Raising a lower bound with T1 and T2 operators, a few at a time: 6 electrons in 5 orbitals of [CH₂=N···H···NO]⁻ with H1 2.31 Å from N2 and 1.07 Å from N6, in a state of higher spin

The reacting complex [CH₂=N···H···NO]⁻, with H1 2.31 Å from N2 and 1.07 Å from N6, in a straight line. Bond lengths in Å: N6–O 1.20. We keep 6 electrons in 5 localized RHF/6-31G* orbitals, and freeze the other 26. Filled in the mean field: 1 = σ(H1–N6), 2 = sp(N6), 3 = π(N6–O). Empty: 4 = π*(N6–O), 5 = σ*(H1–N6).

Let a_p and b_p remove an up and a down electron from orbital p, and E_pq = a_p†a_q + b_p†b_q. Then H = Σ h_pq E_pq + ½ Σ (pq|rs) (E_pq E_rs − δ_qr E_ps) is defined by these rounded integrals, with h_pq = h_qp and (pq|rs) = (qp|rs) = (rs|pq). Any others are set to zero. That can drop small repulsion integrals, apart from their mean field, which we add to h. With that and the rounding, this H is only a model of the active space. Energies are in millihartree.
h11 = −3333, h22 = −3170, h33 = −2704, h44 = −2669, h55 = −2094, h12 = −192, h15 = 489, h25 = 3, h34 = −427
(11|11) = 792, (11|22) = 526, (11|33) = 423, (11|44) = 508, (11|55) = 662, (22|22) = 795, (22|33) = 445, (22|44) = 552, (22|55) = 467, (33|33) = 583, (33|44) = 566, (33|55) = 373, (44|44) = 615, (44|55) = 440, (55|55) = 633
(12|12) = 27, (13|13) = 18, (14|14) = 36, (15|15) = 164, (23|23) = 26, (24|24) = 59, (25|25) = 30, (34|34) = 180, (35|35) = 8, (45|45) = 18
(11|12) = 18, (11|15) = −70, (11|25) = −39, (11|34) = 128, (22|12) = 23, (22|15) = −140, (22|25) = 22, (22|34) = 148, (33|12) = −5, (33|15) = −84, (33|25) = 16, (33|34) = −61, (44|12) = 12, (44|15) = −122, (44|25) = 7, (44|34) = 21, (55|12) = 4, (55|15) = 3, (55|25) = −34, (55|34) = 98
(12|15) = −17, (12|25) = −20, (12|34) = 16, (13|14) = 25, (13|23) = 10, (13|24) = 16, (13|35) = −10, (13|45) = −15, (14|23) = 15, (14|24) = 26, (14|35) = −14, (14|45) = −22, (15|25) = −15, (15|34) = −48, (23|24) = 38, (23|35) = −4, (23|45) = −8, (24|35) = −7, (24|45) = −14, (25|34) = −7, (35|45) = 11

Here we take a higher spin than the mean field has, and keep the same orbitals and geometry.

E₀ is the lowest energy of this finite-basis H for 6 electrons with total spin 1. ⟨H⟩ is linear in the moments γ_pq = ⟨E_pq⟩ and Γ(pq|rs) = ⟨E_pq E_rs⟩ − δ_qr γ_ps, the spin-free one- and two-electron reduced density matrices (RDMs). As H is real, we can take the state to be real, with γ_pq = γ_qp and Γ(pq|rs) = Γ(rs|pq) = Γ(qp|sr). Minimizing ⟨H⟩ over all values of the moments that meet a chosen set of necessary conditions is a semidefinite program, and gives a lower bound (the variational 2-RDM method, or bootstrap).

Our operators are the excitations E_pq, the triplet excitations M_pq = √6 b_p†a_q, the singlet pairs S_pq = b_q a_p + b_p a_q, the triplet pairs T_pq = √6 a_q a_p, the hole pairs S† and T†, and c_p = √2 a_p and c†. The square roots only clear fractions. Averaging a state over all directions of its spin leaves γ and Γ unchanged, so we always do so, for trial states too. Then γ and Γ determine the averages of our operators' products, through ⟨a_p†a_q⟩ = γ_pq/2, ⟨a_p†b_r†b_s a_q⟩ = [2Γ(pq|rs) + Γ(ps|rq)]/6 and ⟨a_p†a_r†a_s a_q⟩ = [Γ(pq|rs) − Γ(ps|rq)]/6, and the same with a and b exchanged.

The N-representability conditions that we impose are:
- Sum rules, two for the number of electrons and one for the total spin: Σ γ_pp = 6, Σ_r Γ(pq|rr) = 5γ_pq and Σ Γ(pq|qp) = −10.
- The square O†O has ⟨O†O⟩ ≥ 0 for every real combination O of the operators in a chosen basis, so that their moment matrix ⟨A†B⟩ is positive semidefinite. It has a block for each type of operator, and the constant 1 counts as type E. Complete blocks give the P (S, T), Q (S†, T†) and G (E, M) conditions.

For a cubic operator O, the three-body terms cancel in the anticommutator {O†, O} = O†O + OO†, which we take as its square. So ⟨{O†, O}⟩ ≥ 0 is one more condition on the same moments (Erdahl). Cubic operators in the basis get blocks of their own, with entries ⟨{A†, B}⟩. The blocks Ec and Ma hold the products E_pq c_r (spin 1/2) and M_pq a_r (spin 3/2), and if complete they give the T2 condition. Sc and Ta hold S_pq c_r (spin 1/2) and T_pq a_r (spin 3/2), and give T1. Not all are independent, as S_pq c_r + S_qr c_p + S_rp c_q = 0. As in the T2′ condition, block Ec can also take linear operators L′ and L″, through ⟨(O + L′)†(O + L′) + (O + L″)(O + L″)†⟩ ≥ 0. We still write this as ⟨{O†, O}⟩, counting L′ and L″ among O's terms and marking them, as in c1′ and c1″.

This H is small enough to diagonalize, so we do that first. To make a trial state, we take the main kets of the exact lowest state, and optimize and round their amplitudes. This trial state, which we don't normalize, gives an upper bound. In its kets, pq creates the singlet pair a_p†b_q† + a_q†b_p†, pp creates a_p†b_p†, and a lone p creates a_p†.
ψ = 500|11 33 2 4⟩ − 236|22 33 1 4⟩ − 126|11 44 2 3⟩ + 57|22 44 1 3⟩ − 40|33 55 2 4⟩ + 16|22 33 4 5⟩ − 14|22 44 3 5⟩ + 13|14 33 2 5⟩ − 12|15 44 2 3⟩ + 12|44 55 2 3⟩ − 7|11 33 4 5⟩ + 5|11 55 2 3⟩ + 5|13 44 2 5⟩ + 4|12 33 4 5⟩ + 4|15 33 2 4⟩ − 3|11 55 2 4⟩ − 3|33 55 1 4⟩
Its energy is U ≈ −10682.271, and its correlation energy, counted from the determinant of its most occupied natural orbitals, is 15.0. The orbitals hold 1.80, 1.18, 1.94, 1.06 and 0.01 electrons, each rounded separately. By the gap we mean U minus the lower bound, and by a gain or loss a rise or fall of the lower bound. We also use E₀ to judge our progress and decide when to stop.

We start with every linear and quadratic operator in the basis. The bound is then −10689.30.

At each step we look for single operators or small groups that would rule out the current minimizer, and shortlist them, mainly by cheap estimates that use ψ. We try each candidate by solving again, and keep the one that raises the bound most per operator. Those that we show or work through are picked afterwards: the winner, and a sample that favours large gains and violations. Choices are made before rounding, and ties or very near ties are broken arbitrarily. Gains, losses and computed bounds follow from the rounded gaps, so a very small gain or loss shows as zero. Moments, matrix entries, weights and other diagnostics are each rounded from unrounded values, so they can disagree in the last digits, or show as zero when small. Numbers are computed in floating point unless they are called proved. Proved bounds are rounded outwards, and the windows between them come from the printed numbers, as do percentages. By the minimizer we mean the optimal moments, taken near their analytic centre if they aren't unique.

The dual solution is a certificate: it writes ⟨H⟩ as the bound plus nonnegative terms, such as weighted squares. A term's slack is its value in ψ, so the slacks add up to the gap and show where the bound, or ψ, falls short. In a tight certificate, an operator's square can therefore have a large weight only if the operator nearly annihilates ψ. A certificate's split into squares isn't unique, so squares that we quote in different places can come from different splits. If a square averages to −v at the minimizer, forcing it up to zero should raise the bound by about kv²/2, where k is its stiffness. A new operator often gains more than that, since it allows other squares too. One extra solve gives the stiffness of every square: 1/k = gᵀ(∇²Φ)⁻¹g, where g is the gradient of that average with respect to the independent moments, and Φ = −μ Σ log det is the interior-point solver's barrier, summed over the blocks and scalar inequalities, at the central path's point with μ = gap/200.

Step 1. The gap is 7.03. We try 22 candidates, and show 10.
Terms with most slack, taking at most one from each block: the square of E15 − 0.26 E22 − 0.19 E25 + 0.63 + … with weight 295 has 1.5; the square of S12† − 0.96 S11† − 0.31 S34† + 0.16 S25† + … with weight 43 has 1.2; the square of S44 − 0.48 S34 + 0.19 S55 + 0.09 S15 + … with weight 60 has 0.5.
(a) The minimizer has γ44 = 1.028 (1.061 in ψ) and Γ(13|41) = −0.165 (−0.191 in ψ; coefficient 50 in ⟨H⟩, counting every term with this moment). For A = E41c5 and B = E31c5,
⟨{A†, A}⟩ = 2γ44 + Γ(11|55) + 2Γ(14|41) − Γ(44|55) = 0.009
⟨{A†, B}⟩ = 2γ34 + 2Γ(13|41) − Γ(34|55) = 0.109, ⟨{B†, B}⟩ = 2γ33 + Γ(11|55) + 2Γ(13|31) − Γ(33|55) = 0.31
So O = A − 0.3B has ⟨{O†, O}⟩ = −0.029, against 0.0058 in ψ.
Adding E31c5 and E41c5 would give the enlarged matrix the lowest eigenvalue −0.027, whose eigenvector's square has stiffness 4300, which suggests a gain of 1.6. They gain 1.09, though neither helps alone.
(b) The minimizer has Γ(11|33) = 3.45 (3.50 in ψ) and γ55 = 0.032 (0.015 in ψ). For A = S35c1 and B = S15c4,
⟨{A†, A}⟩ = 4 − 2γ11 − 2γ33 − 2γ55 + Γ(11|33) + Γ(11|55) + 2Γ(33|55) + 2Γ(35|53) = −0.006
⟨{A†, B}⟩ = γ34 + Γ(13|41) − Γ(34|55) − Γ(35|54) = 0.055, ⟨{B†, B}⟩ = 4 − 2γ11 − 2γ44 − 2γ55 + Γ(11|44) + 2Γ(11|55) + 2Γ(15|51) + Γ(44|55) = 0.17
So O = A − 0.3B has ⟨{O†, O}⟩ = −0.024, against 0.0017 in ψ.
Adding S15c4 and S35c1 would give eigenvalue −0.022 and stiffness 4000, so we expect 1.0. They gain 0.58, and separately they gain 0.00 and 0.05.
(c) The minimizer has Γ(11|33) = 3.45 (3.50 in ψ) and γ55 = 0.032 (0.015 in ψ). For A = S35c1, B = S13c5 and C = S15c4,
⟨{A†, A}⟩ = 4 − 2γ11 − 2γ33 − 2γ55 + Γ(11|33) + Γ(11|55) + 2Γ(33|55) + 2Γ(35|53) = −0.006
⟨{A†, B}⟩ = −2 + γ11 + γ33 + γ55 − Γ(11|33) − Γ(13|31) + Γ(15|51) − Γ(33|55) − Γ(35|53) = 0.018, ⟨{B†, B}⟩ = 4 − 2γ11 − 2γ33 − 2γ55 + 2Γ(11|33) + Γ(11|55) + 2Γ(13|31) + Γ(33|55) = −0.01
⟨{A†, C}⟩ = γ34 + Γ(13|41) − Γ(34|55) − Γ(35|54) = 0.05, ⟨{B†, C}⟩ = γ34 − Γ(11|34) − Γ(13|41) + Γ(35|54) = 0.00, ⟨{C†, C}⟩ = 4 − 2γ11 − 2γ44 − 2γ55 + Γ(11|44) + 2Γ(11|55) + 2Γ(15|51) + Γ(44|55) = 0.17
So O = A − 0.7B − 0.3C has ⟨{O†, O}⟩ = −0.051, against 0.0036 in ψ.
Adding S13c5, S15c4 and S35c1 would give eigenvalue −0.034 and stiffness 1400, so we expect 0.81. They gain 0.60, and separately they gain 0.03, 0.00 and 0.05.
Gains from other candidates: S11c5, S25c1 and S55c2 → 0.66; S13c5, S35c1 and S35c2 → 0.44; S13c5, S35c1 and S45c2 → 0.53; S14c5 → 0.17; S25c1 → 0.20; S25c4 and S35c1 → 0.49; S35c1 and S45c1 → 0.53.
We keep E31c5 and E41c5. To see why E41c5 and E31c5 go together, note that (E41c5)†|22 44 1 3⟩ = −(E31c5)†|22 33 1 4⟩. These kets have amplitudes 57 and −236 in ψ, so they cancel in the adjoint of E41c5 − 0.24 E31c5. Its square averages to 0.0048 in ψ, against 0.026 for E41c5 alone. The new certificate has E31c5 in the square of E41c5 − 0.3 E31c5, with weight 54, and its cross terms with E31c5 supply 32 of the coefficient 196 of Γ(34|55) in ⟨H⟩.

Step 2. The gap is 5.94. We try 45 candidates, and show 6.
The minimizer has Γ(11|44) = 1.84 (1.91 in ψ). For A = S44c1, B = S34c1 and C = S33c1,
⟨{A†, A}⟩ = 8 − 4γ11 − 8γ44 + 4Γ(11|44) + 4Γ(44|44) = 0.334
⟨{A†, B}⟩ = −4γ34 + 2Γ(11|34) + 4Γ(34|44) = 0.779, ⟨{B†, B}⟩ = 4 − 2γ11 − 2γ33 − 2γ44 + Γ(11|33) + Γ(11|44) + 2Γ(33|44) + 2Γ(34|43) = 1.72
⟨{A†, C}⟩ = 4Γ(34|34) = −0.05, ⟨{B†, C}⟩ = −4γ34 + 2Γ(11|34) + 4Γ(33|34) = 0.79, ⟨{C†, C}⟩ = 8 − 4γ11 − 8γ33 + 4Γ(11|33) + 4Γ(33|33) = 6.71
So O = A − 0.5B + 0.1C has ⟨{O†, O}⟩ = −0.037, against 0.016 in ψ.
Adding S33c1, S34c1 and S44c1 would give eigenvalue −0.037 and stiffness 450, so we expect 0.31. They gain 0.25, though none of them helps alone.
Other candidates:
add | lowest eigenvector of the enlarged matrix | eigenvalue −v | eigenvector's square in ψ | k | kv²/2 | gain
E35c1, E35c2 | 0.8 E35c1 + 0.4 E35c2 + 0.4 E41c5 − 0.2 E31c5 | −0.020 | 0.0034 | 3500 | 0.70 | 0.57
E41c1 | E41c5 − 0.3 E31c5 + 0.05 E41c1 | −0.0022 | 0.0052 | 30000 | 0.07 | 0.10
S25c1 | S25c1 | −0.013 | 0.0011 | 3300 | 0.28 | 0.33
S35c1, S45c1 | S35c1 + 0.2 S45c1 | −0.017 | 0.0011 | 5500 | 0.79 | 0.45
S35c1, S45c2 | S35c1 − 0.1 S45c2 | −0.018 | 0.0017 | 5800 | 0.94 | 0.45
We keep S25c1, which takes three electrons from σ(H1–N6), sp(N6) and σ*(H1–N6).

Step 3. The gap is 5.61. We try 52 candidates, and show 14.
(a) The minimizer has γ44 = 1.036 (1.061 in ψ) and Γ(13|41) = −0.177 (−0.191 in ψ; coefficient 50 in ⟨H⟩). For A = E41c5, B = E31c5 and C = E31c1,
⟨{A†, A}⟩ = 2γ44 + Γ(11|55) + 2Γ(14|41) − Γ(44|55) = 0.0257
⟨{A†, B}⟩ = 2γ34 + 2Γ(13|41) − Γ(34|55) = 0.0899, ⟨{B†, B}⟩ = 2γ33 + Γ(11|55) + 2Γ(13|31) − Γ(33|55) = 0.315
⟨{A†, C}⟩ = −Γ(13|45) − Γ(15|43) = 0.017, ⟨{B†, C}⟩ = Γ(11|15) − Γ(13|35) − Γ(15|33) = 0.001, ⟨{C†, C}⟩ = γ33 + Γ(11|11) − Γ(11|33) = 0.06
So O = A − 0.3B − 0.2C has ⟨{O†, O}⟩ = −0.0042, against 0.0060 in ψ.
Adding E31c1 would give eigenvalue −0.0039 and stiffness 16000, so we expect 0.12. It gains 0.19.
(b) The minimizer has γ33 = 1.917 (1.939 in ψ) and Γ(35|53) = −0.026 (−0.014 in ψ; coefficient 8 in ⟨H⟩). For A = E35c1 and B = E35c2,
⟨{A†, A}⟩ = 2γ33 − Γ(11|33) + Γ(11|55) + 2Γ(35|53) = 0.316
⟨{A†, B}⟩ = −Γ(12|33) + Γ(12|55) = −0.715, ⟨{B†, B}⟩ = 2γ33 − Γ(22|33) + Γ(22|55) + 2Γ(35|53) = 1.52
So O = A + 0.5B has ⟨{O†, O}⟩ = −0.019, against 0.0046 in ψ.
Adding E35c1 and E35c2 would give eigenvalue −0.020 and stiffness 3800, so we expect 0.76. They gain 0.74, and separately they gain 0.01 and 0.01.
(c) The minimizer has γ55 = 0.028 (0.015 in ψ) and Γ(11|33) = 3.475 (3.501 in ψ). For A = S35c1 and B = S15c4,
⟨{A†, A}⟩ = 4 − 2γ11 − 2γ33 − 2γ55 + Γ(11|33) + Γ(11|55) + 2Γ(33|55) + 2Γ(35|53) = −0.007
⟨{A†, B}⟩ = γ34 + Γ(13|41) − Γ(34|55) − Γ(35|54) = 0.045, ⟨{B†, B}⟩ = 4 − 2γ11 − 2γ44 − 2γ55 + Γ(11|44) + 2Γ(11|55) + 2Γ(15|51) + Γ(44|55) = 0.17
So O = A − 0.2B has ⟨{O†, O}⟩ = −0.018, against 0.0014 in ψ.
Adding S15c4 and S35c1 would give eigenvalue −0.018 and stiffness 7600, so we expect 1.2. They gain 0.71, and separately they gain 0.00 and 0.15.
Gains from other candidates: E32c5 → 0.07; E32c5, E35c1 and E35c2 → 0.77; E41c1 → 0.11; E45c5 → 0.06; S13c5 → 0.11; S13c5, S35c1 and S45c2 → 0.84; S15c2 → 0.04; S25c4 and S35c1 → 0.64; S35c1 → 0.15; S35c1 and S45c1 → 0.69; S35c1 and S45c2 → 0.68.
We keep E35c1 and E35c2. The new certificate has E35c2 in the square of E35c1 + 0.47 E35c2 + 0.34 E41c5 − 0.11 E31c5, with weight 39, and its cross terms with E35c2 supply 4.2 of the coefficient 20 of Γ(13|32) in ⟨H⟩.

Step 4. The gap is 4.87. We try 52 candidates, and show 11.
Terms with most slack: the square of S12† − 0.94 S11† + 0.22 S15† + 0.19 S25† + … with weight 57 has 1.4; the square of E15 − 0.36 E22 − 0.31 E34 + 0.97 + … with weight 335 has 0.7.
(a) The minimizer has γ33 = 1.921 (1.939 in ψ) and Γ(35|53) = −0.020 (−0.014 in ψ; coefficient 8 in ⟨H⟩). For A = E35c1, B = E35c2 and C = E41c2,
⟨{A†, A}⟩ = 2γ33 − Γ(11|33) + Γ(11|55) + 2Γ(35|53) = 0.33519
⟨{A†, B}⟩ = −Γ(12|33) + Γ(12|55) = −0.71666, ⟨{B†, B}⟩ = 2γ33 − Γ(22|33) + Γ(22|55) + 2Γ(35|53) = 1.5329
⟨{A†, C}⟩ = −Γ(24|35) = 0.003, ⟨{B†, C}⟩ = 2Γ(14|35) = −0.060, ⟨{C†, C}⟩ = 2γ44 + Γ(11|22) + 2Γ(14|41) − Γ(22|44) = 0.82
So O = A + 0.47B + 0.03C has ⟨{O†, O}⟩ = −0.00063, against 0.0036 in ψ.
Adding E41c2 would give eigenvalue −0.00073 and stiffness 35000, so we expect 0.01. It gains 0.03.
(b) The minimizer has γ55 = 0.025 (0.015 in ψ) and γ22 = 1.211 (1.181 in ψ). For A = S11c5 and B = S25c1,
⟨{A†, A}⟩ = 8 − 8γ11 − 4γ55 + 4Γ(11|11) + 4Γ(11|55) = −0.005
⟨{A†, B}⟩ = 2γ12 − 2Γ(11|12) − 2Γ(12|55) − 2Γ(15|52) = −0.009, ⟨{B†, B}⟩ = 4 − 2γ11 − 2γ22 − 2γ55 + Γ(11|22) + Γ(11|55) + 2Γ(22|55) + 2Γ(25|52) = 0
So O = A + 0.8B has ⟨{O†, O}⟩ = −0.019, against 0.0060 in ψ.
Adding S11c5 would give eigenvalue −0.011 and stiffness 2100, so we expect 0.13. It gains 0.20.
(c) The minimizer has γ44 = 1.041 (1.061 in ψ). For A = E41c5, B = E31c5 and C = E31c1,
⟨{A†, A}⟩ = 2γ44 + Γ(11|55) + 2Γ(14|41) − Γ(44|55) = 0.0226
⟨{A†, B}⟩ = 2γ34 + 2Γ(13|41) − Γ(34|55) = 0.0860, ⟨{B†, B}⟩ = 2γ33 + Γ(11|55) + 2Γ(13|31) − Γ(33|55) = 0.327
⟨{A†, C}⟩ = −Γ(13|45) − Γ(15|43) = 0.016, ⟨{B†, C}⟩ = Γ(11|15) − Γ(13|35) − Γ(15|33) = −0.003, ⟨{C†, C}⟩ = γ33 + Γ(11|11) − Γ(11|33) = 0.07
So O = A − 0.3B − 0.2C has ⟨{O†, O}⟩ = −0.0035, against 0.0060 in ψ.
Adding E31c1 would give eigenvalue −0.0056 and stiffness 8600, so we expect 0.13. It gains 0.25.
Gains from other candidates: E32c5 → 0.03; E45c1 and E45c2 → 0.25; E45c1, E45c2 and E45c5 → 0.51; E53c1 → 0.04; E54c2 → 0.03; S11c5, S34c5 and S55c2 → 0.42; S13c5 → 0.02; S33c4 and S44c3 → 0.16.
We keep E31c1, which takes two electrons from σ(H1–N6) and puts one into π(N6–O).

Step 5. The gap is 4.62. We try 51 candidates, and show 4.
Slack in each block or other part of the certificate, leaving out any that rounds to zero: E 1.47, M 0.20, S 0.52, S† 1.87, T† 0.14, Ec 0.35, Sc 0.07.
Gains from some candidates: E42c5 → 0.02; E45c1 and E45c2 → 0.25; E45c1, E45c2 and E45c5 → 0.40; S11c5 → 0.21.
A larger group can help where its members can't. So when progress is slow, we may also add many of a block's operators at once, and repeatedly drop those that the certificate needs least. Of the groups along the way that are small enough for one step (never over 14) and keep over 15% of the gain that the pruning starts with, we take the one that gains most per operator. Blocks that are hardly violated or lack fewer than four operators are left out. A dash means that the operators added gain too little to be worth pruning, or that pruning left no such group. In block Ec the pruning starts from only 64 of the missing operators.
block | lowest eigenvalue if complete | missing operators | gain from all | group left by pruning | its gain | per operator
Ec | −0.027 | 130 | 3.78 | E11c5, E12c5, E15c5, E25c1, E25c2, E43c5, E45c1, E45c2, E51c5, E55c1 | 0.78 | 0.078
Ma | −0.0086 | 50 | 0.09 | – | – | –
Sc | −0.027 | 49 | 3.10 | S11c2, S11c5, S12c5, S14c3, S22c1, S34c1, S34c5, S35c1, S44c1, S45c1, S45c3, S55c1, S55c2 | 1.94 | 0.15
We keep S11c5, which takes three electrons from σ(H1–N6) and σ*(H1–N6).

Step 6. The gap is 4.41. We try 51 candidates, and show 10.
add | eigenvector | −v | in ψ | k | kv²/2 | gain
E32c5 | 0.9 E41c5 − 0.3 E31c1 + 0.2 E32c5 + 0.2 E31c5 + … | −0.0036 | 0.0053 | 11000 | 0.07 | 0.13
E45c1, E45c2 | 0.8 E45c1 − 0.5 E41c5 + 0.4 E45c2 + 0.1 E31c1 + … | −0.014 | 0.0047 | 2100 | 0.21 | 0.28
E45c1, E45c2, E45c5 | 0.8 E45c1 − 0.4 E41c5 + 0.4 E45c2 + 0.1 E31c1 + … | −0.019 | 0.0039 | 2500 | 0.45 | 0.45
E45c5 | 0.8 E41c5 + 0.4 E35c1 − 0.2 E31c5 − 0.023 E45c5 + … | −0.00057 | 0.0029 | 83000 | 0.01 | 0.03
E54c1 | 0.9 E35c1 + 0.4 E35c2 − 0.1 E41c5 + 0.03 E54c1 + … | −0.0017 | 0.0036 | 40000 | 0.06 | 0.07
E54c2 | 0.9 E35c1 + 0.4 E35c2 − 0.06 E31c1 + 0.021 E54c2 + … | −0.00057 | 0.0028 | 69000 | 0.01 | 0.03
S34c5 | 0.8 S11c5 − 0.6 S34c5 + … | −0.0067 | 0.0069 | 1800 | 0.04 | 0.07
S35c1, S45c1 | S35c1 + 0.3 S45c1 | −0.0090 | 0.0012 | 2600 | 0.11 | 0.19
S35c4 | 0.9 S11c5 + 0.3 S25c1 + 0.3 S35c4 | −0.00057 | 0.0053 | 2800 | <0.01 | 0.00
S55c1 | 0.9 S11c5 + 0.4 S25c1 − 0.09 S55c1 | −0.0049 | 0.0022 | 2600 | 0.03 | 0.12
We keep E45c1, E45c2 and E45c5. The new certificate has E45c5 in the square of E45c1 − 0.9 E41c5 + 0.48 E45c2 + 0.08 E45c5 + …, with weight 20.

Step 7. The gap is 3.96. We try 52 candidates, and show 10.
add | eigenvector | −v | in ψ | k | kv²/2 | gain
E35c5 | 0.8 E45c1 + 0.4 E45c2 − 0.3 E41c5 + 0.04 E35c5 + … | −0.0029 | 0.0033 | 19000 | 0.08 | 0.10
E41c1 | 0.8 E45c1 + 0.4 E45c2 + 0.3 E35c1 − 0.1 E41c1 + … | −0.0024 | 0.0031 | 33000 | 0.10 | 0.10
E42c5 | 0.6 E35c1 − 0.5 E42c5 − 0.4 E31c5 + 0.3 E41c5 + … | −0.0019 | 0.0019 | 7400 | 0.01 | 0.03
E51c3 | 0.7 E35c1 + 0.5 E45c1 + 0.4 E41c5 − 0.013 E51c3 + … | −0.00059 | 0.0026 | 160000 | 0.03 | 0.03
E54c2 | 0.7 E35c1 + 0.5 E45c1 + 0.3 E35c2 + 0.024 E54c2 + … | −0.00072 | 0.0030 | 94000 | 0.02 | 0.04
S13c5, S55c4 | S13c5 + 0.04 S55c4 | −0.010 | 0.0034 | 2400 | 0.12 | 0.10
S33c1, S34c1, S44c1 | 0.9 S44c1 − 0.4 S34c1 + 0.06 S33c1 + 0.05 S11c5 + … | −0.027 | 0.0061 | 560 | 0.20 | 0.17
S33c5 | 0.8 S33c5 − 0.5 S11c5 + 0.05 S25c1 | −0.014 | 0.032 | 330 | 0.03 | 0.04
S55c1 | 0.9 S11c5 + 0.4 S25c1 − 0.09 S55c1 | −0.0054 | 0.0023 | 3300 | 0.05 | 0.16
S55c2 | 0.9 S11c5 + 0.3 S25c1 + 0.04 S55c2 | −0.0054 | 0.0021 | 2700 | 0.04 | 0.12
We keep S55c1, which takes three electrons from σ(H1–N6) and σ*(H1–N6). The new certificate has S55c1 in the square of S25c1 + 0.63 S11c5 − 0.07 S55c1, with weight 45, and its cross terms with S55c1 supply −12 of the coefficient −78 of Γ(11|25) in ⟨H⟩.

Step 8. The gap is 3.80. We try 52 candidates, and show 5.
Gains from some candidates: E41c1 → 0.12; E51c4 → 0.03; S33c1, S34c1 and S44c1 → 0.17; S33c5 → 0.06; S34c5 → 0.12.
We again add many operators at once and prune them. In block Ec the pruning starts from only 64 of the missing operators.
block | lowest eigenvalue if complete | missing operators | gain from all | group left by pruning | its gain | per operator
Ec | −0.039 | 127 | 3.03 | E11c5, E12c5, E43c5, E51c5, E55c1 | 0.32 | 0.064
Ma | −0.0087 | 50 | 0.16 | – | – | –
Sc | −0.037 | 47 | 2.30 | S11c2, S12c5, S22c1, S24c3, S34c1, S34c5, S35c1, S44c1, S45c1, S45c3, S55c2 | 1.38 | 0.13
We keep S11c2, S12c5, S22c1, S24c3, S34c1, S34c5, S35c1, S44c1, S45c1, S45c3 and S55c2.

Step 9. The gap is 2.419. We try 51 candidates, and show 8.
Slack by part: E 0.67, M 0.16, S 0.08, S† 0.43, T† 0.01, Ec 0.20, Sc 0.87.
The off-diagonal moments that lower the minimizer's energy most, relative to ψ, are Γ(15|15) = −0.144 (−0.131 in ψ; coefficient 164 in ⟨H⟩), Γ(15|22) = 0.043 (0.037 in ψ; coefficient −280 in ⟨H⟩), Γ(11|34) = 0.420 (0.425 in ψ; coefficient 256 in ⟨H⟩) and Γ(15|44) = 0.041 (0.035 in ψ; coefficient −244 in ⟨H⟩).
add | eigenvector | −v | in ψ | k | kv²/2 | gain
E35c5 | 0.7 E45c1 − 0.5 E41c5 + 0.4 E35c1 + 0.03 E35c5 + … | −0.0017 | 0.0035 | 19000 | 0.027 | 0.039
E51c3 | 0.8 E35c1 + 0.4 E35c2 + 0.3 E45c1 − 0.009 E51c3 + … | −0.00029 | 0.0022 | 18000 | 0.001 | 0.004
S13c4 | 0.6 S34c5 − 0.6 S45c3 + 0.3 S44c1 − 0.09 S13c4 + … | −0.0019 | 0.0085 | 5400 | 0.010 | 0.051
S15c3 | S35c1 + 0.2 S15c3 + 0.2 S45c1 | −0.00034 | 0.0010 | 75000 | 0.004 | 0.011
S24c1 | S35c1 + 0.3 S45c1 − 0.03 S24c1 | −0.00029 | 0.0011 | 180000 | 0.008 | 0.017
S33c1 | 0.6 S11c5 + 0.5 S44c1 + 0.5 S55c1 + 0.04 S33c1 + … | −0.0050 | 0.0015 | 4300 | 0.054 | 0.092
S33c5 | 0.6 S34c5 + 0.4 S44c1 + 0.4 S11c5 − 0.3 S33c5 + … | −0.0033 | 0.0071 | 5700 | 0.031 | 0.077
S34c2 | 0.9 S55c1 + 0.4 S55c2 + 0.2 S11c5 + 0.017 S34c2 + … | −0.00030 | 0.0018 | 160000 | 0.007 | 0.018
We keep S33c1, which takes three electrons from σ(H1–N6) and π(N6–O).

Step 10. The gap is 2.327. We try 52 candidates, and show 12.
Terms with most slack: the square of S34c5 − 0.59 S45c3 + 0.56 S44c1 − 0.41 S12c5 + … with weight 35 has 0.5; the square of E24 − 0.25 E23 − 0.09 E45 − 0.04 E14 + … with weight 105 has 0.30; the square of E41c5 − 0.41 E45c1 + 0.28 E35c1 − 0.26 E31c5 + … with weight 40 has 0.18.
(a) The minimizer has γ55 = 0.020 (0.015 in ψ) and Γ(11|34) = 0.417 (0.425 in ψ; coefficient 256 in ⟨H⟩). For A = S35c1, B = S45c1 and C = S35c2,
⟨{A†, A}⟩ = 4 − 2γ11 − 2γ33 − 2γ55 + Γ(11|33) + Γ(11|55) + 2Γ(33|55) + 2Γ(35|53) = 0.01251
⟨{A†, B}⟩ = −2γ34 + Γ(11|34) + 2Γ(34|55) + 2Γ(35|54) = −0.04665, ⟨{B†, B}⟩ = 4 − 2γ11 − 2γ44 − 2γ55 + Γ(11|44) + Γ(11|55) + 2Γ(44|55) + 2Γ(45|54) = 0.1740
⟨{A†, C}⟩ = −2γ12 + Γ(12|33) + Γ(12|55) = −0.0213, ⟨{B†, C}⟩ = Γ(12|43) = 0.0898, ⟨{C†, C}⟩ = 4 − 2γ22 − 2γ33 − 2γ55 + Γ(22|33) + Γ(22|55) + 2Γ(33|55) + 2Γ(35|53) = 0.062
So O = A + 0.35B − 0.2C has ⟨{O†, O}⟩ = −0.00040, against 0.0012 in ψ.
Adding S35c2 would give eigenvalue −0.00043 and stiffness 84000, so we expect 0.008. It gains 0.019.
(b) The minimizer has Γ(33|44) = 1.979 (2.000 in ψ). For A = S34c5, B = S44c1, C = S33c5 and D = S34c1,
⟨{A†, A}⟩ = 4 − 2γ33 − 2γ44 − 2γ55 + 2Γ(33|44) + Γ(33|55) + 2Γ(34|43) + Γ(44|55) = 0.00832
⟨{A†, B}⟩ = 2Γ(15|43) = −0.0035, ⟨{B†, B}⟩ = 8 − 4γ11 − 8γ44 + 4Γ(11|44) + 4Γ(44|44) = 0.4302
⟨{A†, C}⟩ = −4γ34 + 4Γ(33|34) + 2Γ(34|55) = 0.0119, ⟨{B†, C}⟩ = 0, ⟨{C†, C}⟩ = 8 − 8γ33 − 4γ55 + 4Γ(33|33) + 4Γ(33|55) = 0.0391
⟨{A†, D}⟩ = −2γ15 + Γ(15|33) + Γ(15|44) = 0.0263, ⟨{B†, D}⟩ = −4γ34 + 2Γ(11|34) + 4Γ(34|44) = 0.8262, ⟨{C†, D}⟩ = 2Γ(15|43) = −0.0035, ⟨{D†, D}⟩ = 4 − 2γ11 − 2γ33 − 2γ44 + Γ(11|33) + Γ(11|44) + 2Γ(33|44) + 2Γ(34|43) = 1.786
So O = A + 0.33B − 0.3C − 0.17D has ⟨{O†, O}⟩ = −0.0011, against 0.0089 in ψ.
Adding S33c5 would give eigenvalue −0.0033 and stiffness 6800, so we expect 0.037. It gains 0.093.
Gains from other candidates: E35c5 → 0.039; E42c1 → 0.009; E54c2 → 0.003; E54c5 → 0.034; S11c4 and S25c4 → 0.054; S13c4 → 0.059; S14c3 → 0.059; S14c3 and S33c5 → 0.161; S25c4 → 0.034; S45c2 → 0.033.
We keep S33c5, which takes three electrons from π(N6–O) and σ*(H1–N6). Since S33c5 takes an electron from the nearly empty σ*(H1–N6), and its adjoint puts an electron into the nearly full π(N6–O), both nearly annihilate ψ, and its square averages to only 0.046 there. The new certificate has S33c5 in the square of S34c5 + 0.67 S44c1 − 0.59 S45c3 − 0.19 S33c5 + …, with weight 30, and its cross terms with S33c5 supply −58 of the coefficient −122 of Γ(33|34) in ⟨H⟩.

Step 11. The gap is 2.234. We try 52 candidates, and show 8.
add | eigenvector | −v | in ψ | k | kv²/2 | gain
E35c5 | 0.6 E41c5 − 0.5 E45c1 − 0.4 E35c1 − 0.03 E35c5 + … | −0.0013 | 0.0040 | 35000 | 0.030 | 0.040
E42c1 | 0.7 E35c1 + 0.4 E35c2 + 0.4 E45c1 − 0.2 E42c1 + … | −0.0035 | 0.0034 | 1300 | 0.008 | 0.018
E54c2 | 0.9 E35c1 + 0.4 E35c2 + 0.3 E45c1 + 0.014 E54c2 + … | −0.00026 | 0.0028 | 34000 | 0.001 | 0.005
S13c4 | 0.6 S45c3 − 0.5 S34c5 − 0.4 S44c1 + 0.1 S13c4 + … | −0.0024 | 0.0054 | 5200 | 0.015 | 0.068
S14c3 | 0.6 S45c3 − 0.5 S34c5 − 0.4 S44c1 − 0.1 S14c3 + … | −0.0025 | 0.0056 | 4500 | 0.014 | 0.068
S15c4 | 0.6 S45c1 + 0.6 S35c1 + 0.5 S15c4 | −0.0016 | 0.0019 | 21000 | 0.027 | 0.055
S23c1 | S35c1 + 0.3 S45c1 − 0.017 S23c1 | −0.00053 | 0.0010 | 150000 | 0.021 | 0.030
S44c5 | 0.6 S11c5 − 0.5 S44c5 − 0.4 S55c1 + 0.3 S25c1 + … | −0.0036 | 0.0026 | 1300 | 0.008 | 0.065
We keep S13c4, which takes three electrons from σ(H1–N6), π(N6–O) and π*(N6–O).

Step 12. The gap is 2.166. We try 52 candidates, and show 9.
(a) The minimizer has Γ(11|44) = 1.898 (1.913 in ψ) and γ55 = 0.019 (0.015 in ψ). For A = S14c5, B = S45c1, C = S45c2 and D = S11c4,
⟨{A†, A}⟩ = 4 − 2γ11 − 2γ44 − 2γ55 + 2Γ(11|44) + Γ(11|55) + 2Γ(14|41) + Γ(44|55) = −0.002
⟨{A†, B}⟩ = −2 + γ11 + γ44 + γ55 − Γ(11|44) − Γ(14|41) + Γ(15|51) − Γ(44|55) − Γ(45|54) = 0.0034, ⟨{B†, B}⟩ = 4 − 2γ11 − 2γ44 − 2γ55 + Γ(11|44) + Γ(11|55) + 2Γ(44|55) + 2Γ(45|54) = 0.173
⟨{A†, C}⟩ = γ12 − Γ(12|44) − Γ(14|42) + Γ(15|52) = 0.003, ⟨{B†, C}⟩ = −2γ12 + Γ(12|44) + Γ(12|55) = −0.361, ⟨{C†, C}⟩ = 4 − 2γ22 − 2γ44 − 2γ55 + Γ(22|44) + Γ(22|55) + 2Γ(44|55) + 2Γ(45|54) = 0.765
⟨{A†, D}⟩ = 2γ15 − 2Γ(11|15) + 2Γ(14|45) = 0.06, ⟨{B†, D}⟩ = 2γ15 − 2Γ(11|15) − 2Γ(14|45) − 2Γ(15|44) = −0.08, ⟨{C†, D}⟩ = −2Γ(12|15) = −0.07, ⟨{D†, D}⟩ = 8 − 8γ11 − 4γ44 + 4Γ(11|11) + 4Γ(11|44) = 3.44
So O = A − 0.8B − 0.4C − 0.04D has ⟨{O†, O}⟩ = −0.014, against 0.0060 in ψ.
Adding S11c4, S14c5 and S45c2 would give eigenvalue −0.0093 and stiffness 1800, so we expect 0.078. They gain 0.130, and separately they gain 0.001, 0.091 and 0.035.
(b) The minimizer has Γ(11|44) = 1.898 (1.913 in ψ) and γ55 = 0.019 (0.015 in ψ). For A = S14c5,
⟨{A†, A}⟩ = 4 − 2γ11 − 2γ44 − 2γ55 + 2Γ(11|44) + Γ(11|55) + 2Γ(14|41) + Γ(44|55) = −0.0025
So O = A has ⟨{O†, O}⟩ = −0.0025, against 0.0044 in ψ.
Adding S14c5 would give eigenvalue −0.0043 and stiffness 3800, so we expect 0.035. It gains 0.091.
Gains from other candidates: E42c1 → 0.082; S14c5 and S45c2 → 0.103; S15c4 → 0.091; S23c4 → 0.016; S25c3 → 0.024; S33c2 → 0.030; S44c2 → 0.014.
We keep S14c5, which takes three electrons from σ(H1–N6), π*(N6–O) and σ*(H1–N6).

Step 13. The gap is 2.075. We try 52 candidates, and show 6.
add | eigenvector | −v | in ψ | k | kv²/2 | gain
E42c1 | 0.6 E45c1 − 0.5 E41c5 + 0.4 E35c1 − 0.2 E42c1 + … | −0.0041 | 0.0043 | 2900 | 0.024 | 0.043
S24c1 | 0.7 S35c1 − 0.7 S14c5 + 0.2 S45c1 − 0.08 S24c1 | −0.0016 | 0.0035 | 32000 | 0.041 | 0.072
S24c1, S45c2 | 0.6 S45c1 − 0.6 S14c5 + 0.5 S35c1 + 0.2 S45c2 + … | −0.0038 | 0.0039 | 5200 | 0.038 | 0.083
S24c5 | 0.7 S14c5 − 0.5 S35c1 + 0.4 S24c5 − 0.2 S45c1 | −0.00052 | 0.0031 | 12000 | 0.002 | 0.007
S44c5 | 0.5 S44c5 − 0.5 S11c5 + 0.3 S55c1 + 0.3 S12c5 + … | −0.0045 | 0.0025 | 890 | 0.009 | 0.073
S45c2 | 0.8 S35c1 + 0.5 S45c1 − 0.4 S14c5 + 0.2 S45c2 | −0.00090 | 0.0021 | 14000 | 0.006 | 0.012
We keep S44c5, which takes three electrons from π*(N6–O) and σ*(H1–N6). The new certificate has S44c5 in the square of S55c1 + 0.48 S55c2 − 0.26 S25c1 + 0.2 S44c5 + 0.09 S12c5 + …, with weight 61, and its cross terms with S44c5 supply 22 of the coefficient 52 of Γ(14|24) in ⟨H⟩.

Step 14. The gap is 2.002. We try 51 candidates, and show 8.
add | eigenvector | −v | in ψ | k | kv²/2 | gain
E32c5 | 0.8 E41c5 + 0.3 E35c1 − 0.3 E45c1 + 0.2 E32c5 + … | −0.00035 | 0.0038 | 14000 | 0.001 | 0.002
E42c1 | 0.6 E45c1 − 0.5 E41c5 + 0.4 E35c1 − 0.3 E42c1 + … | −0.0035 | 0.0046 | 2800 | 0.017 | 0.027
E42c2 | 0.8 E41c5 + 0.4 E35c1 − 0.2 E31c5 − 0.03 E42c2 + … | −0.00015 | 0.0026 | 130000 | 0.001 | 0.008
S23c1 | 0.9 S35c1 − 0.3 S14c5 + 0.2 S45c1 − 0.02 S23c1 | −0.00077 | 0.0018 | 140000 | 0.042 | 0.049
S24c1 | 0.7 S35c1 − 0.6 S14c5 + 0.2 S45c1 − 0.08 S24c1 | −0.0015 | 0.0034 | 32000 | 0.036 | 0.075
S24c1, S25c4 | 0.6 S45c1 + 0.6 S35c1 − 0.5 S14c5 − 0.2 S25c4 + … | −0.0032 | 0.0037 | 5500 | 0.028 | 0.083
S33c2 | 0.5 S44c5 − 0.5 S24c3 − 0.4 S34c5 − 0.06 S33c2 + … | −0.0016 | 0.0045 | 690 | 0.001 | 0.018
S55c4 | 0.8 S35c1 − 0.5 S14c5 + 0.2 S45c1 − 0.013 S55c4 | −0.00047 | 0.0030 | 100000 | 0.011 | 0.023
We keep S24c1, which takes three electrons from σ(H1–N6), sp(N6) and π*(N6–O).

Step 15. The gap is 1.927. We try 59 candidates, and show 4.
Gains from some candidates: E35c5 → 0.016; S22c5 → 0.030; S25c4 → 0.008; S33c2 → 0.016.
We again add many operators at once and prune them. In block Ec the pruning starts from only 64 of the missing operators.
block | lowest eigenvalue if complete | missing operators | gain from all | group left by pruning | its gain | per operator
Ec | −0.021 | 127 | 1.302 | E11c5, E15c1, E15c2, E21c1, E21c5, E33c5, E41c1, E42c4, E43c1, E44c2, E44c5, E51c1, c5′, c2″ | 0.175 | 0.013
Ma | −0.0013 | 50 | 0.002 | – | – | –
Sc | −0.0090 | 30 | 0.429 | S13c5, S25c4, S33c4, S44c3, S55c4 | 0.164 | 0.033
We keep S13c5, S25c4, S33c4, S44c3 and S55c4.

In tables, O combines the new operators, and perhaps some already in the basis, so that its square has a negative average at the minimizer.

Steps 16 to 19, showing only what we keep:
step | gap | add | O | ⟨{O†, O}⟩ | in ψ | gain
16 | 1.763 | S22c5 | S25c1 − 0.9 S12c5 − 0.26 S22c5 − 0.04 S55c1 − 0.02 S11c2 | −0.0010 | 0.0021 | 0.039
17 | 1.724 | S12c4, S24c5 | S24c5 + 0.6 S35c1 + 0.2 S45c1 − 0.17 S24c1 − 0.07 S12c4 | −0.0012 | 0.0038 | 0.062
18 | 1.662 | S23c1 | S35c1 + 0.8 S14c5 + 0.6 S24c5 − 0.3 S13c5 + 0.25 S45c1 − 0.03 S23c1 | −0.00055 | 0.0015 | 0.030
19 | 1.632 | S11c3, S11c4 | S24c1 + 0.9 S45c1 − 0.5 S25c4 + 0.27 S11c4 − 0.26 S23c1 − 0.05 S11c3 | −0.0042 | 0.0024 | 0.058

At steps 9, 11 and 16 we also tried adding many operators at once and pruning them, but got no better small group. With 39 operators added, the bound is −10683.845 and the gap is 1.574. We stop here, after trying two more steps and undoing them, because they gain little per operator. The first one's best candidate, S22c3, would gain only 0.018. Adding many operators at once and pruning them gives no better small group.

To judge what completing one block would gain, we can add up kv²/2 over the negative eigenvectors that it would have at the last minimizer:
block | lowest eigenvalue | Σ kv²/2 | gain
Ec | −0.019 | 0.48 | 0.992
Ma | 0.0002 | 0 | 0.000
Sc | −0.0055 | 0.012 | 0.076
Ta | 0.0044 | 0 | 0.000
Completing every cubic block would leave a gap of 0.552.

Call an orbital full if it holds over 1.5 electrons in ψ, empty if under 0.5, and otherwise half-full. This is what the bound loses when a whole class of operators is taken out of the basis, leaving aside the constant and any linear operators:
block | takes electrons from | puts them into | operators | loss
Ec | full, full | full | 1 | 0.027
Ec | empty, full | full | 2 | 0.058
Ec | empty, half-full | full | 1 | 0.035
Ec | empty, full | half-full | 2 | 0.058
Ec | empty, half-full | half-full | 1 | 0.027
Ec | empty, empty | half-full | 1 | 0.022
Sc | full, full, half-full | – | 6 | 1.236
Sc | full, full, full | – | 2 | 0.141
Sc | empty, full, full | – | 4 | 1.421
Sc | full, half-full, half-full | – | 6 | 0.892
Sc | empty, full, half-full | – | 6 | 2.20
Sc | empty, half-full, half-full | – | 4 | 0.305
Sc | empty, empty, full | – | 1 | 0.519
Sc | empty, empty, half-full | – | 2 | 0.710

The sum-of-squares certificate for the conditions that we chose, rounded to rational numbers and verified in exact arithmetic, proves E₀ ≥ −10683.846. These are some of its main squares:
weight | operator | slack
64 | S55c1 + 0.48 S55c2 − 0.17 S25c1 − 0.14 S11c5 + … | 0.08
47 | S34c5 + 0.56 S44c1 − 0.37 S45c3 − 0.31 S34c1 + … | 0.29
46 | S35c1 + 0.59 S44c3 + 0.52 S24c5 − 0.42 S13c5 + … | 0.14
26 | S14c5 − 0.68 S45c1 + 0.48 S13c5 + 0.31 S25c4 + … | 0.15
20 | E41c5 + 0.54 E35c1 − 0.31 E45c1 − 0.27 E31c5 + … | 0.07
11 | S24c5 − 0.63 S44c3 + 0.46 S24c1 + 0.44 S45c1 + … | 0.06
Note that S44c1|11 44 2 3⟩ = −2 S34c1|11 33 2 4⟩. These kets have amplitudes −126 and 500 in ψ, so they cancel in S44c1 − 0.5 S34c1. Its square averages to 0.034 in ψ, against 0.43 for S44c1 alone.
Since S13c5 takes an electron from the nearly empty σ*(H1–N6), and its adjoint puts an electron into the nearly full π(N6–O), both nearly annihilate ψ, and its square averages to only 0.0047 there.

With the trial state, we have proved −10683.846 ≤ E₀ ≤ −10682.270, a window of 1.576, or 11% of ψ's correlation energy. Our earlier diagonalization gave E₀ ≈ −10682.386, so the lower bound is off by 1.460 and the upper by 0.116.